Bounds on the magnetization curve of the spin-3/2 Heisenberg antiferromagnet on the bilayer square lattice, J = (1, 1)

Spins 3/2 sit on the infinite bilayer square lattice. Its 2D cell has two sites (A1, A2), and A1(1,0) is A1 shifted by (1,0) cells. Each cell's five bonds form two symmetry classes:
class 1, J₁ = 1: A1–A1(1,0), A1–A1(0,1), A2–A2(1,0), A2–A2(0,1) (in a layer, making separate nets)
class 2, J₂ = 1: A1–A2 (rungs, making dimers)
H = Σ J Sᵢ·Sⱼ − h Σ Sᶻᵢ counts each bond once, with ħ = 1. Bound the ground-state energy per site e at every h ≥ 0, and the field h* at which all spins become polarized.

Decimal bounds and ranges are rounded outwards (lower ends down, upper ends up). Gaps come from the rounded bounds.

Let c₁, c₂ be the mean of ⟨S·S⟩ over each class, and m that of ⟨Sᶻ⟩. Then e = 2c₁ + (1/2)c₂ − hm. A piece with total spin T has Tᶻ ≤ T, so any rising line under its levels, plotted against T, is an operator inequality in Tᶻ. Averaged over the piece's symmetry copies, it holds for these means in any state. S₁, S₂, … are a piece's spins as listed, and a sum of spins shares its letter with its quantum number.

The bond A1–A1(1,0) has levels −15/4, −11/4, −3/4, 9/4 at T = 0, 1, 2, 3, so c₁ ≥ max[−15/4, 2m − 15/4, 4m − 19/4, 6m − 27/4].
The bond A1–A2 likewise gives c₂ ≥ max[−15/4, 2m − 15/4, 4m − 19/4, 6m − 27/4].
(a) On the square {A1, A1(1,1), A1(1,0), A1(0,1)} (opposite corners first), K = S₁+S₂, L = S₃+S₄ and T = K+L give K·L = (1/2)T(T+1) − (1/2)L(L+1) − (1/2)K(K+1). Its lowest level for each T is −12, −11, −9, −6, −2, 3, 9 at T = 0, 1, 2, 3, 4, 5, 6, and Tᶻ averages to 4m. So
  4c₁ ≥ max[−12, 4m − 12, 8m − 13, 12m − 15, 16m − 18, 20m − 22, 24m − 27].
(b) On the five-arm star {A1, A2, A1(1,0), A1(−1,0), A1(0,1), A1(0,−1)}, K = S₂+…+S₆ and T = S₁+K give S₁·K = (1/2)T(T+1) − (1/2)K(K+1) − 15/8. Its lowest level for each T is −15/4, −21/4, −27/4, −33/4, −39/4, −45/4, −51/4, −23/4, 9/4, 45/4 at T = 0, 1, 2, 3, 4, 5, 6, 7, 8, 9, and Tᶻ averages to 6m. So
  4c₁ + c₂ ≥ max[−51/4, 42m − 219/4, 48m − 247/4, 54m − 279/4].
(c) The square {A1, A2(1,0), A2, A1(1,0)} (opposite corners first) has the levels of (a), and Tᶻ averages to 4m. So
  2c₁ + 2c₂ ≥ max[−12, 4m − 12, 8m − 13, 12m − 15, 16m − 18, 20m − 22, 24m − 27].

Minimizing e under these, with c₁ ≤ 9/4, c₂ ≤ 9/4 and |m| ≤ 3/2, gives a broken line:
h | optimal c₁, c₂ | optimal m | e ≥
0 to 5 | −51/20, −51/20 | 7/20 | −51/8 − (7/20)h
5 to 15/2 | −9/4, −9/4 | 1/2 | −45/8 − (1/2)h
15/2 to 10 | −3/2, −3/2 | 3/4 | −15/4 − (3/4)h
10 to 25/2 | −1/2, −1/2 | 1 | −5/4 − h
25/2 to 15 | 3/4, 3/4 | 5/4 | 15/8 − (5/4)h
above 15 | 9/4, 9/4 | 3/2 | 45/8 − (3/2)h
As e is concave in h, and its slope is at least −3/2, only the corners need proof, each by a positive combination of the inequalities. For example:
  h = 0: e = (1/2)(4c₁ + c₂) ≥ −51/8
  h = 10: e = (3/2)(c₁ − 4m) + (1/2)(c₁ + c₂ − 8m) ≥ −27/4 − 9/2 = −45/4
  h = 15: e = 2(c₁ − 6m) + (1/2)(c₂ − 6m) ≥ −27/2 − 27/8 = −135/8

Trial states give upper bounds. In the cone state the spins have azimuth 0° at A1, 180° at A2, advancing by 180° and 180° per cell along the axes, and one polar angle θ. So e ≤ −(45/8) sin²θ + (45/8) cos²θ − (3/2)h cos θ, which is least at cos θ = (1/15)h, up to 1.
State 1 has all spins up: c₁ = 9/4, c₂ = 9/4 and m = 3/2, so e ≤ 45/8 − (3/2)h.

The pieces are added one at a time below. Gaps are relative to 5.625, the size of the trial energy at h = 0. The last column is what the inequalities allow once e is at most the trial energy, before that is rounded.
h | e ≥ from bonds | with (a) | with (b) | with (c) | e ≤ | gap | m over its saturated value
0 | −9.375 | −7.875 | −6.375 | −6.375 | −5.625 (cone) | 13% | ≤ 0.34
2.5 | −9.375 | −7.875 | −7.375 | −7.250 | −5.937 (cone) | 23% | ≤ 0.46
5 | −9.375 | −8.375 | −8.375 | −8.125 | −6.875 (cone) | 22% | 0.06 to 0.59
7.5 | −10.625 | −9.625 | −9.625 | −9.375 | −8.437 (cone) | 17% | 0.18 to 0.71
10 | −11.875 | −11.375 | −11.375 | −11.250 | −10.625 (cone) | 11% | 0.33 to 0.84
12.5 | −14.375 | −13.875 | −13.875 | −13.750 | −13.437 (cone) | 5.6% | 0.58 to 0.92

Above h = 15 the lower bound equals the polarized state's energy, so h* ≤ 15. The cone is lower than that state up to h = 15. So h* = 15 exactly.